The Neumann gap of a nonomino

· A · B
C D E F
G H I ·

With ∂ψ/∂n = 0 on the boundary of these 9 unit squares, the continuum −∇² has λ₁ = 0. Bound λ₂. Where is its eigenfunction steepest?

Bounds are rounded outwards (lower ones down, upper ones up). Widths come from the printed bounds.

Let m be the mean of ψ on a square. Over adjacent pairs, Σ(m − m′)² ≤ ∫|∇ψ|², and the variance within the squares is at most ∫|∇ψ|²/π². Adding the variances between and within them gives 1/λ₂ ≤ 1/a + 1/π², where a is the gap of the squares' graph Laplacian.

Dropping CG and EI leaves a tree. Join every pair of squares by its path. By Cauchy–Schwarz, 9/a is at most the largest total length of the paths through one link.

link | smaller side | sizes | each side's summed distances to it | total length
DE | BEF | 3, 6 | 3, 7 | 3×6 + 6×3 + 3×7 = 57
DH | GHI | 3, 6 | 2, 8 | 3×6 + 6×2 + 3×8 = 54
EF | BF | 2, 7 | 1, 13 | 2×7 + 7×1 + 2×13 = 47
BF | B | 1, 8 | 0, 20 | 8 + 20 = 28
GH | G | 1, 8 | 0, 15 | 8 + 15 = 23
HI | I | 1, 8 | 0, 15 | 8 + 15 = 23
AD | A | 1, 8 | 0, 12 | 8 + 12 = 20
CD | C | 1, 8 | 0, 12 | 8 + 12 = 20

So a ≥ 3/19 and λ₂ ≥ 0.155. The full Laplacian has the diagonal (1, 1, 2, 4, 3, 2, 2, 3, 2). With 0.328 taken off it, the pivots are 0.672, 0.672, 1.67, 1.59, 2.04, −0.306, 0.890, 0.239, 0.180. Only F's is negative, so a > 0.328 and λ₂ ≥ 0.317. From above, try a bilinear ψ with these corner values:

  ·  −7  −8  21  20
−11  −8  −3  14  18
−11  −9  −1   7  16
−11  −8  −2   1   ·

Summed from A to I, ∫|∇ψ|² = (84 + 160 + 40 + 264 + 1056 + 400 + 40 + 298 + 280)/6 = 437, ∫ψ² = (1554 + 12064 + 3442 + 1122 + 1158 + 7000 + 3442 + 1048 + 190)/36 = 2585/3 and ∫ψ = 5/4. Without its mean, ψ gives λ₂ ≤ 0.508. On triangles of diameter h, Crouzeix–Raviart elements with Liu's correction, and conforming linear ones, give these lower and upper bounds:

h | edges | lower | upper | width/upper | time
1 | 62 | 0.375 | 0.515 | 27% | 9 ms
1/2 | 232 | 0.411 | 0.465 | 12% | 20 ms
1/4 | 896 | 0.426 | 0.447 | 4.7% | 20 ms
1/8 | 3520 | 0.4320 | 0.4401 | 1.8% | 0.1 s (also bounding λ₃ to λ₆)

As the last mesh also gives λ₃ ≥ 1.17, the level is simple. An accurate trial state spends these percentages of its kinetic energy in each square, uncertified:

 ·  2  ·  8
 2 11 38 20
 2  7 10  ·

D, E and F take 69% of it, on 33% of the area.